Envelope bounds from Coulomb and oscillator tangents

(a) A particle in four dimensions has H = −∇² + V with V = 2 ln(r + 1) + 8√(r² + 1) (ħ²/2m = 1). E(n, ℓ) is the level with n radial nodes and angular momentum ℓ. Enclose E(0, 4), E(1, 2) and E(1, 5).
(b) As in (a), with V = 2 ln(r + 2) + 8√(r² + 4).
(c) As in (a), with V = 2 ln(r + 4) + 8√(r² + 16).

Bounds are rounded outwards (lower ones down, upper ones up). Percentage gaps come from the rounded numbers as printed.

(a) Here V′ = 2/(r + 1) + 8r/√(r² + 1), and
  (r²V′)′ = 8r²(2r² + 3)/(r² + 1)^(3/2) + 2r(r + 2)/(r + 1)² ≥ 0
  (V′/r)′ = −8r/(r² + 1)^(3/2) − 2(2r + 1)/(r²(r + 1)²) ≤ 0
So V is convex in −1/r and concave in r². It lies above each tangent A − Z/r, with levels A − Z²/(2n + 2ℓ + 3)², and below each tangent B + ω²r², with levels B + ω(4n + 2ℓ + 4).

E(0, 4). The best Coulomb contact solves r³V′ = 121/2, near r = 1.98. At r = 2, Z = r²V′ = 8/3 + 64√5/5 and A = V + rV′ = 4/3 + 2 ln 3 + 72√5/5, so E ≥ 4/3 + 2 ln 3 + 72√5/5 − (8/33 + 64√5/55)² > 27.63. For the oscillator r³V′ = 72 near 2.09. At r = 2, ω² = V′/(2r) = 1/6 + 4√5/5 and B = V − rV′/2 = −2/3 + 2 ln 3 + 24√5/5, so E ≤ −2/3 + 2 ln 3 + 24√5/5 + 12√(1/6 + 4√5/5) < 29.05.

E(1, 2). The best Coulomb contact solves r³V′ = 81/2, near r = 1.74. At r = 5/3, Z = r²V′ = 25/12 + 500√34/153 and A = V + rV′ = 5/4 + 2 ln(8/3) + 236√34/51, so E ≥ 5/4 + 2 ln(8/3) + 236√34/51 − (25/108 + 500√34/1377)² > 24.67. For the oscillator r³V′ = 72 near 2.09. At r = 2, ω² = V′/(2r) = 1/6 + 4√5/5 and B = V − rV′/2 = −2/3 + 2 ln 3 + 24√5/5, so E ≤ −2/3 + 2 ln 3 + 24√5/5 + 12√(1/6 + 4√5/5) < 29.05.

E(1, 5). The best Coulomb contact solves r³V′ = 225/2, near r = 2.42. At r = 5/2, Z = r²V′ = 25/7 + 250√29/29 and A = V + rV′ = 10/7 + 2 ln(7/2) + 216√29/29, so E ≥ 10/7 + 2 ln(7/2) + 216√29/29 − (5/21 + 50√29/87)² > 32.93. For the oscillator r³V′ = 162 near 2.72. At r = 8/3, ω² = V′/(2r) = 9/88 + 12√73/73 and B = V − rV′/2 = −8/11 + 2 ln(11/3) + 328√73/219, so E ≤ −8/11 + 2 ln(11/3) + 328√73/219 + 18√(9/88 + 12√73/73) < 36.77.

The bounds, and their gap as a share of the state's kinetic energy, are
level | lower | upper | numerical (uncertified) | kinetic energy (uncertified) | gap
E(0, 4) | 27.63 | 29.05 | 28.720 | 8.08 | 18%
E(1, 2) | 24.67 | 29.05 | 28.206 | 7.84 | 56%
E(1, 5) | 32.93 | 36.77 | 35.919 | 10.6 | 36%

(b) Here V′ = 2/(r + 2) + 8r/√(r² + 4), and
  (r²V′)′ = 16r²(r² + 6)/(r² + 4)^(3/2) + 2r(r + 4)/(r + 2)² ≥ 0
  (V′/r)′ = −8r/(r² + 4)^(3/2) − 4(r + 1)/(r²(r + 2)²) ≤ 0
So V is convex in −1/r and concave in r².

E(0, 4). The best Coulomb contact solves r³V′ = 121/2, near r = 2.12. At r = 13/6, Z = r²V′ = 169/75 + 4394√313/2817 and A = V + rV′ = 26/25 + 1928√313/939 + 2 ln(25/6), so E ≥ 26/25 + 1928√313/939 + 2 ln(25/6) − (169/825 + 4394√313/30987)² > 32.85. For the oscillator r³V′ = 72 near 2.24. At r = 7/3, ω² = V′/(2r) = 9/91 + 12√85/85 and B = V − rV′/2 = −7/13 + 2 ln(13/3) + 484√85/255, so E ≤ −7/13 + 2 ln(13/3) + 484√85/255 + 12√(9/91 + 12√85/85) < 34.10.

E(1, 2). The best Coulomb contact solves r³V′ = 81/2, near r = 1.89. At r = 2, Z = r²V′ = 2 + 16√2 and A = V + rV′ = 1 + 2 ln 4 + 24√2, so E ≥ 1 + 2 ln 4 + 24√2 − (2/9 + 16√2/9)² > 30.22. For the oscillator r³V′ = 72 near 2.24. At r = 7/3, ω² = V′/(2r) = 9/91 + 12√85/85 and B = V − rV′/2 = −7/13 + 2 ln(13/3) + 484√85/255, so E ≤ −7/13 + 2 ln(13/3) + 484√85/255 + 12√(9/91 + 12√85/85) < 34.10.

E(1, 5). The best Coulomb contact solves r³V′ = 225/2, near r = 2.56. At r = 5/2, Z = r²V′ = 25/9 + 250√41/41 and A = V + rV′ = 10/9 + 2 ln(9/2) + 264√41/41, so E ≥ 10/9 + 2 ln(9/2) + 264√41/41 − (5/27 + 50√41/123)² > 37.57. For the oscillator r³V′ = 162 near 2.85. At r = 3, ω² = V′/(2r) = 1/15 + 4√13/13 and B = V − rV′/2 = −3/5 + 2 ln 5 + 68√13/13, so E ≤ −3/5 + 2 ln 5 + 68√13/13 + 18√(1/15 + 4√13/13) < 41.00.

The bounds, and their gap as a share of the state's kinetic energy, are
level | lower | upper | numerical (uncertified) | kinetic energy (uncertified) | gap
E(0, 4) | 32.85 | 34.10 | 33.897 | 7.08 | 18%
E(1, 2) | 30.22 | 34.10 | 33.604 | 6.90 | 56%
E(1, 5) | 37.57 | 41.00 | 40.424 | 9.62 | 36%

(c) Here V′ = 2/(r + 4) + 8r/√(r² + 16), and
  (r²V′)′ = 16r²(r² + 24)/(r² + 16)^(3/2) + 2r(r + 8)/(r + 4)² ≥ 0
  (V′/r)′ = −8r/(r² + 16)^(3/2) − 4(r + 2)/(r²(r + 4)²) ≤ 0
So V is convex in −1/r and concave in r².

E(0, 4). The best Coulomb contact solves r³V′ = 121/2, near r = 2.39. At r = 7/3, Z = r²V′ = 98/57 + 2744√193/1737 and A = V + rV′ = 14/19 + 1936√193/579 + 2 ln(19/3), so E ≥ 14/19 + 1936√193/579 + 2 ln(19/3) − (98/627 + 2744√193/19107)² > 46.25. For the oscillator r³V′ = 72 near 2.51. At r = 5/2, ω² = V′/(2r) = 4/65 + 8√89/89 and B = V − rV′/2 = −5/13 + 2 ln(13/2) + 306√89/89, so E ≤ −5/13 + 2 ln(13/2) + 306√89/89 + 12√(4/65 + 8√89/89) < 47.24.

E(1, 2). The best Coulomb contact solves r³V′ = 81/2, near r = 2.14. At r = 9/4, Z = r²V′ = 81/50 + 729√337/674 and A = V + rV′ = 18/25 + 2 ln(25/4) + 836√337/337, so E ≥ 18/25 + 2 ln(25/4) + 836√337/337 − (9/50 + 81√337/674)² > 44.23. For the oscillator r³V′ = 72 near 2.51. At r = 5/2, ω² = V′/(2r) = 4/65 + 8√89/89 and B = V − rV′/2 = −5/13 + 2 ln(13/2) + 306√89/89, so E ≤ −5/13 + 2 ln(13/2) + 306√89/89 + 12√(4/65 + 8√89/89) < 47.24.

E(1, 5). The best Coulomb contact solves r³V′ = 225/2, near r = 2.84. At r = 11/4, Z = r²V′ = 121/54 + 1331√377/754 and A = V + rV′ = 22/27 + 2 ln(27/4) + 996√377/377, so E ≥ 22/27 + 2 ln(27/4) + 996√377/377 − (121/810 + 1331√377/11310)² > 50.00. For the oscillator r³V′ = 162 near 3.14. At r = 3, ω² = V′/(2r) = 89/105 and B = V − rV′/2 = 1133/35 + 2 ln 7, so E ≤ 1133/35 + 2 ln 7 + 18√(89/105) < 52.84.

The bounds, and their gap as a share of the state's kinetic energy, are
level | lower | upper | numerical (uncertified) | kinetic energy (uncertified) | gap
E(0, 4) | 46.25 | 47.24 | 47.154 | 5.66 | 17%
E(1, 2) | 44.23 | 47.24 | 47.024 | 5.57 | 54%
E(1, 5) | 50.00 | 52.84 | 52.559 | 8.02 | 35%